An exciton on an ionized donor: a lower bound from the local energy, built term by term

Particles 1 and 2 move with masses 1 and 50 and charges −1 and 1, around a fixed particle 3 of charge 1. The distances of 1 and 2 from 3 are a and b, and from each other u. Throughout, ∇² stands for Σ∇ᵢ²/mᵢ and ∇f·∇g for Σ∇ᵢf·∇ᵢg/mᵢ, summed over the moving particles. E is the ground-state energy. In units with ħ = 1, in which the Coulomb energy of unit charges at unit distance is 1,
  H = −∇²/2 + V, with V = −1/a + 1/b − 1/u.
A large variational calculation gives E ≈ −0.577 (computed), and the continuum starts at −0.5. The task is to prove a lower bound without a basis set.

The configurations are |a − b| ≤ u ≤ a + b. The cosines of the triangle's angles at 1, 2 and 3 are c₁ = (a² + u² − b²)/(2au), c₂ = (b² + u² − a²)/(2bu) and c = (a² + b² − u²)/(2ab). The lowest state is unique and has no nodes, so it is a function of a, b and u. With Δ = ∇²,
  |∇a|² = 1, |∇b|² = 1/50, |∇u|² = 51/50, ∇a·∇b = 0, ∇a·∇u = c₁, ∇b·∇u = c₂/50, Δa = 2/a, Δb = 1/(25b), Δu = 51/(25u).

The local energy of φ = exp(−S) is
  W = Hφ/φ = V + ΔS/2 − |∇S|²/2.
For any state ψ of this form, integration by parts gives ⟨ψ|H − W|ψ⟩ = ∫|∇ψ − ψ∇φ/φ|²/2 ≥ 0, so E ≥ inf W (Barta's inequality). Here S must be finite inside the region. It may have cusps, but no kink across a surface, which would add a delta function to W. W is concave in the coefficients of S, so optimizing them is a convex problem with one constraint for each configuration, and only a few constraints are active. Adding a multiple of f to S changes W at the rate Δf/2 − ∇S·∇f. It can raise the best bound by at most its coefficient times the sum of these rates, weighted by the active constraints' Lagrange multipliers. Limits are for ε → 0⁺. Where W diverges, the constraint is that its leading coefficient is not negative, and the rates are those of that coefficient. The rates use the printed coefficients. Multipliers and optimized values are only computed. The multipliers add up to 1, apart from those where W diverges, and negligible ones are left out. “Proved” means that W ≥ the bound, with its denominators cleared, was verified rigorously for all configurations by Bernstein subdivision. Proved bounds are rounded down, and the gaps and their percentages come from the bounds and E as printed.

Start with S = αa + βb + γu, for which
  W = (α − 1)/a + (β + 50)/(50b) + (51γ − 50)/(50u) − α²/2 − β²/100 − 51γ²/100 − αγc₁ − βγc₂/50.
With γ = 0.981, β = 0 and α = 1, E ≥ −1.98 is proved, which leaves a gap of 1.4 to the computed E.
At the optimum, the active constraints are:
  (1) a = 2, b = 1/ε, u = 1/ε + 2 (particle 2 far away, in line on opposite sides of 3): W → −α²/2 − αγ − β²/100 − βγ/50 − 51γ²/100 + α/2 − 1/2, multiplier 0.5
  (2) a = 1/ε + 2, b = 1/ε, u = 2 (both far away, in line on the same side of 3): W → −0.5α² − αγ − 0.01β² + 0.02βγ − 0.51γ² + 0.51γ − 0.5, multiplier 0.5
  (3) a = ε, b = 2 + ε, u = 2 (particle 1 at 3, in line on the same side of 3): εW → α − 1, multiplier 1.7
  (4) a = 2 + ε, b = 2, u = ε (particles 1 and 2 together): εW → 1.02γ − 1, multiplier 1.7
Constraint (1) lies on a = ℓ, b = 1/ε, u = 1/ε + ℓ for some ℓ, where
  W → (α − 1)/ℓ − (α + γ)²/2 − (β + γ)²/100.

Each new term comes from a scan of simple ones, with constants sized from the variational wave function. Every candidate in turn is added, with all the coefficients roughly optimized, and one is picked by how much of the gap it closes, with a penalty for a long Δf. The other candidates shown are sampled afterwards, favouring those that gain, but leaving out any that beat it or nearly tie. Pairs of the candidates shown are tried too, though some may be skipped. A pair is kept only if it looks clearly better than those tried that include the term picked and have no tiny coefficient. The search also tries dropping a term that it added earlier, or changing any constant in it. These tries are reported only when they are adopted.

Round 1. About 190 candidates are tried for a term δf, including these:
  f = u/(10 + a + b), Δf = 51/(25u(10 + a + b)) − (50c₁ + c₂)/(25(10 + a + b)²) − 2u/(a(10 + a + b)²) − u/(25b(10 + a + b)²) + 51u/(25(10 + a + b)³).
  f = au/(a + b + u), Δf = 51a/(25u(a + b + u)) + 2u/(a(a + b + u)) + 2c₁/(a + b + u) − a(102 + 50c₁ + c₂)/(25(a + b + u)²) − au/(25b(a + b + u)²) − 2u(2 + c₁)/(a + b + u)² + 2au(51 + 50c₁ + c₂)/(25(a + b + u)³).
  f = a²/(10 + b + u), Δf = 6/(10 + b + u) − a²/(25b(10 + b + u)²) − 51a²/(25u(10 + b + u)²) − 4ac₁/(10 + b + u)² + 2a²(26 + c₂)/(25(10 + b + u)³).
  f = u²/(a + b), Δf = 153/(25(a + b)) − 2u²/(a(a + b)²) − u²/(25b(a + b)²) − 2u(50c₁ + c₂)/(25(a + b)²) + 51u²/(25(a + b)³).
  f = ab/(a + b + u), Δf = a/(25b(a + b + u)) + 2b/(a(a + b + u)) − a(2 + c₂)/(25(a + b + u)²) − 51ab/(25u(a + b + u)²) − 2b(2 + c₁)/(a + b + u)² + 2ab(51 + 50c₁ + c₂)/(25(a + b + u)³).
With all the coefficients optimized again:
  f | rates at (1), (2), (3), (4) | weighted sum | best δ | bound
  u/(10 + a + b) | 0, 0, −0.014, 0.073 | 0.10 | no gain (meaning under about 1% of what is left to gain)
  au/(a + b + u) | −0.74, −0.75, 0.5, 0.51 | 0.97 | 0.57 | −1.45
  a²/(10 + b + u) | 0, −2.5, 0, −0.028 | −1.3 | no gain
  u²/(a + b) | −2.5, 0, −1, 0 | −3.0 | −0.17 | −1.71
  ab/(a + b + u) | −0.741, −0.118, 0.5, −0.255 | −0.013 | no gain
Keep au/(a + b + u), so that S = αa + βb + γu + δau/(a + b + u).
With δ = 0.57, γ = 0.7, β = 0.1 and α = 0.72, E ≥ −1.47 is proved, which leaves a gap of 0.89.
At the optimum, the active constraints are:
  (1) a = 2, b = 1/ε, u = 1/ε + 2 (particle 2 far away, in line on opposite sides of 3): W → −α²/2 − αγ − αδ/2 − β²/100 − βγ/50 − 51γ²/100 − γδ/2 − δ²/8 + α/2 + δ/4 − 1/2, multiplier 0.79
  (2) a = 1/ε + 2, b = 1/ε, u = 2 (both far away, in line on the same side of 3): multiplier 0.21
  (3) a = ε, b = 2ε, u = ε (both at 3, in line on the same side of 3): the coefficient of 1/ε in W, multiplier 0.97
  (4) a = 2 + ε, b = 2, u = ε (particles 1 and 2 together): εW → 1.02γ + 0.51δ − 1, multiplier 0.61
  (5) a = ε, b = 2 + ε, u = 2 (particle 1 at 3, in line on the same side of 3): εW → α + δ/2 − 1, multiplier 0.33
Constraint (2) lies on a = 1/ε + ℓ, b = 1/ε, u = ℓ for some ℓ, where
  W → (102γ + 51δ − 100)/(100ℓ) − (α + γ + 0.5δ)²/2 − (β − γ − 0.5δ)²/100.

Round 2. About 180 candidates are tried for a term ηf, including these:
  f = 1/(3 + a + u), Δf = −2/(a(3 + a + u)²) − 51/(25u(3 + a + u)²) + (101 + 100c₁)/(25(3 + a + u)³).
  f = ab/(5 + a + b), Δf = a/(25b(5 + a + b)) + 2b/(a(5 + a + b)) − 2a/(25(5 + a + b)²) − 4b/(5 + a + b)² + 51ab/(25(5 + a + b)³).
  f = ln(0.5 + u), Δf = 51/(25u(0.5 + u)) − 51/(50(0.5 + u)²).
One more from the sample is left out, because its weighted sum of rates is unreliable.
With all the coefficients optimized again:
  f | rates at (1), (2), (3), (4), (5) | weighted sum | best η | bound
  1/(3 + a + u) | 0, 0, −0.22, −0.041, −0.04 | −0.25 | −6.3 | −0.72
  ab/(5 + a + b) | −1.2, −0.42, 0, 0, 0.29 | −0.94 | no gain
  ln(0.5 + u) | 0, −0.57, 2.0, 2.0, 0 | 3.0 | 0.60 | −1.19
Keep 1/(3 + a + u), so that S = αa + βb + γu + δau/(a + b + u) + η/(3 + a + u).
With η = −6.5, δ = 2, γ = 0.03, β = 0.8 and α = 0.07, E ≥ −0.725 is proved, which leaves a gap of 0.15.
At the optimum, the active constraints are:
  (1) a = 0.81, b = 1.28, u = 0.81 (38° apart as seen from 3): multiplier 0.43
  (2) a = 0.73, b = 2.2, u = 2.93 (in line on opposite sides of 3): multiplier 0.3
  (3) a = 2.95, b = 2.22, u = 0.73 (in line on the same side of 3): multiplier 0.27

Round 3. About 180 candidates are tried for a term ζf, including these:
  f = (a − b)/(2 + u), Δf = 2/(a(2 + u)) − 1/(25b(2 + u)) − 51(a − b)/(25u(2 + u)²) + (c₂ − 50c₁)/(25(2 + u)²) + 51(a − b)/(25(2 + u)³).
  f = ln(2 + (u − a)²), Δf = −4(u − a)/(a(2 + (u − a)²)) + 102(u − a)/(25u(2 + (u − a)²)) + (101 − 100c₁)/(25(2 + (u − a)²)) + 2(100c₁ − 101)(u − a)²/(25(2 + (u − a)²)²).
  f = (b − u)/(1 + b + u), Δf = 1/(25b(1 + b + u)) − 51/(25u(1 + b + u)) − (b − u)/(25b(1 + b + u)²) − 51(b − u)/(25u(1 + b + u)²) + 2/(1 + b + u)² + 2(26 + c₂)(b − u)/(25(1 + b + u)³).
  f = (u − a)²/(1 + a + u)³.
  f = ln(2 − a + b + u), Δf = −2/(a(2 − a + b + u)) + 1/(25b(2 − a + b + u)) + 51/(25u(2 − a + b + u)) − (51 − 50c₁ + c₂)/(25(2 − a + b + u)²).
  f = a²/(1 + b + u), Δf = 6/(1 + b + u) − a²/(25b(1 + b + u)²) − 51a²/(25u(1 + b + u)²) − 4ac₁/(1 + b + u)² + 2a²(26 + c₂)/(25(1 + b + u)³).
One more from the sample is left out, because its weighted sum of rates is unreliable.
With all the coefficients optimized again:
  f | rates at (1), (2), (3) | weighted sum | best ζ | bound
  (a − b)/(2 + u) | 0.28, −0.12, −0.49 | −0.048 | −0.41 | −0.710
  ln(2 + (u − a)²) | 1.26, −0.671, −0.675 | 0.16 | 0.046 | −0.715
  (b − u)/(1 + b + u) | −0.138, 0.174, 0.0914 | 0.018 | no gain
  (u − a)²/(1 + a + u)³ | 0.14, 0.041, 0.041 | 0.084 | 1.1 | −0.652
  ln(2 − a + b + u) | −0.11, −0.17, 0.53 | 0.045 | 0.47 | −0.710
  a²/(1 + b + u) | 0.68, 0.14, −1.6 | −0.098 | −0.038 | −0.719
Keep (u − a)²/(1 + a + u)³, so that S = αa + βb + γu + δau/(a + b + u) + η/(3 + a + u) + ζ(u − a)²/(1 + a + u)³.
With ζ = 1.1, η = −6, δ = 2.17, γ = 0.007, β = 0.5 and α = 0.03, E ≥ −0.655 is proved, which leaves a gap of 0.078.

So far, S = 0.03a + 0.5b + 0.007u + 2.17au/(a + b + u) − 6/(3 + a + u) + 1.1(u − a)²/(1 + a + u)³
gives E ≥ −0.655. The gap is 5.6% of the first one, and 100% of the binding energy. Optimized, all the terms give −0.652, and leaving out one that was added earlier would give:
  without au/(a + b + u): −1.97
  without 1/(3 + a + u): −1.45

The search went further. Those steps are left out, as each gained little or was not proved, but they did lead to a better bound. The best one proved is E ≥ −0.651, which leaves a gap of 0.074, and comes from
  S = −0.074a + 0.3b − 0.1u + 2.2au/(a + b + u) − 4.5/(3 + a + u) + 1.1(u − a)²/(1 + a + u)³ − 90/(20 + a + b + u).